Moment bounds for ions of spin 1/2 and 1 joined by two ligands at 95°

The cluster has seven orbitals and 11 electrons, with model parameters in eV:
- ion A: orbital d₁ at ε = −2; U = 5
- ligands L and M: orbitals x and y at ε = −6; U = 4, J = 1.2
- ion B: orbitals d₁ and d₂ at ε = −5.4; U = 5, J = 0.8
Each atom has Σ εᵢnᵢ + U Σ nᵢ↑nᵢ↓, plus Kanamori's (U − 5J/2)nᵢnⱼ − 2J Sᵢ·Sⱼ + J(c†ᵢ↑c†ᵢ↓cⱼ↓cⱼ↑ + h.c.) for each pair of its orbitals. The hopping −t Σσ (c†ᵢσ cⱼσ + h.c.) has t = 0.59 for A(d₁)–L(x) and A(d₁)–M(x); t = −0.59 for B(d₁)–L(x) and B(d₁)–M(x); t = 0.54 for A(d₁)–L(y), B(d₁)–L(y), A(d₁)–M(y) and B(d₁)–M(y); t = −0.1 for A(d₁)–B(d₁).

E(S) is this finite model's lowest energy with total spin S, measured from −34.2 eV, the rounded minimum without hopping. Do high-degree operators on single atoms or bilinears between atoms give the better lower bound?

Bounds are rounded outwards (lower ones down, upper ones up). Gaps and percentages come from the printed numbers, and those marked ≤ are rounded up.

Writing n(s) for n electrons with spin s, the interacting atoms have these lowest energies at and near their fillings:
- A: 0(0) at 0; 1(1/2) at −2; 2(0) at 1
- L and M: 2(0) at −9.2; 2(1) at −11.6; 3(1/2) at −12; 4(0) at −12
- B: 1(1/2) at −5.4; 2(0) at −6.6; 2(1) at −8.2; 3(1/2) at −5.2

Without hopping, a lowest state has 1(1/2) on A, 4(0) on L, 4(0) on M and 2(1) on B, at −2 − 12 − 12 − 8.2. With it, numerical eigenvectors give E(1/2) ≤ −0.75153 and E(3/2) ≤ −0.75671. For certified lower bounds we minimize ⟨H⟩ over symmetric moments that make ⟨X†Y⟩ positive semidefinite for X and Y in one list for the whole cluster, in a state annihilated by Σnᵢ − 11, by the total Sᶻ − S and S⁺, and by operators that lead to an impossible sector. The list always has 1, c, c† and the bilinears within each atom.

One route adds the bilinears between atoms, which gives the D, Q and G conditions. The other makes each interacting atom's density matrix positive, and adds the spin-½ parts of its cubic operators c†cc and quintic ones c†c†ccc, with adjoints, in which just one orbital, a hopping one, appears an odd number of times. For example, with L's orbitals numbered in order, the commutator of c₁↑ with that atom's energy is −6c₁↑ + 4n₁↓c₁↑ + 0.4n₂↑c₁↑ + 1.6n₂↓c₁↑ − 1.2S⁻₂c₁↓ + 1.2c†₁↓c₂↓c₂↑. Spin dressing adds Sᶻc↑ + S⁻c↓, with an ion's spin and another atom's hopping electron.

constraints | moments for each S | seconds | E(1/2) ≥ | E(3/2) ≥ | gap/|E(1/2)|
atomic density matrices | 179, 179 | 0.3 | −0.941 | −0.7587 | 25%
those + cubic | 433, 433 | 1.1 | −0.8139 | −0.75673 | 8.3%
those + cubic + quintic | 937, 937 | 5.5 | −0.8080 | −0.75673 | 7.5%
DQG | 595, 595 | 1.9 | −0.75154 | −0.75673 | ≤0.01%
DQG + atomic density matrices | 607, 607 | 4.4 | −0.75154 | −0.75672 | ≤0.01%
both routes | 1271, 1271 | 19 | −0.75154 | −0.75672 | ≤0.01%
both + spin dressing | 1621, 1621 | 45 | −0.75154 | −0.75672 | ≤0.01%

For the doublet, which hopping takes down to −0.752 eV, DQG ends within 0.01 meV, while the atomic route leaves 56.47 meV. The trial states put the doublet 5.18 meV above the quartet, and the table proves at least 5.17 meV. These are some uncertified optimal moments for S = 1/2, each rounded on its own, where a hop is Σσ (c†c + h.c.).

mean of | first row | with cubic | DQG | last row | trial state, symmetrized
electrons in A(d₁) | 1.000 | 1.038 | 1.097 | 1.097 | 1.097
electrons in L(x) | 1.976 | 1.936 | 1.950 | 1.950 | 1.950
electrons in L(y) | 1.891 | 1.942 | 1.953 | 1.953 | 1.953
electrons in B(d₁) | 1.000 | 1.055 | 1.097 | 1.097 | 1.097
electrons in B(d₂) | 1.265 | 1.150 | 1.000 | 1.000 | 1.000
spin squared on A | 0.750 | 0.721 | 0.677 | 0.677 | 0.677
spin squared on B | 1.668 | 1.742 | 1.878 | 1.878 | 1.878
hop A(d₁)–L(x) | 0.120 | 0.345 | 0.293 | 0.293 | 0.293
hop A(d₁)–L(y) | 0.609 | 0.348 | 0.297 | 0.297 | 0.297
hop A(d₁)–B(d₁) | −1.406 | −0.115 | −0.073 | −0.073 | −0.073
hop L(x)–B(d₁) | −0.118 | −0.331 | −0.293 | −0.293 | −0.293
spin product of A and B | −0.766 | −0.783 | −0.859 | −0.859 | −0.859

Scaling every hopping changes the comparison as follows, leaving out S = 3/2 (within 1 meV throughout).

S | factor | E(S) ≤ | with cubic | gap | DQG | gap
1/2 | 0.25 | −0.053057 | −0.05363 | 1.1% | −0.053058 | ≤0.01%
1/2 | 0.5 | −0.20620 | −0.2118 | 2.7% | −0.20621 | ≤0.01%
1/2 | 2 | −2.39150 | −2.838 | 19% | −2.39152 | ≤0.01%
1/2 | 4 | −8.31104 | −8.448 | 1.6% | −8.31112 | ≤0.01%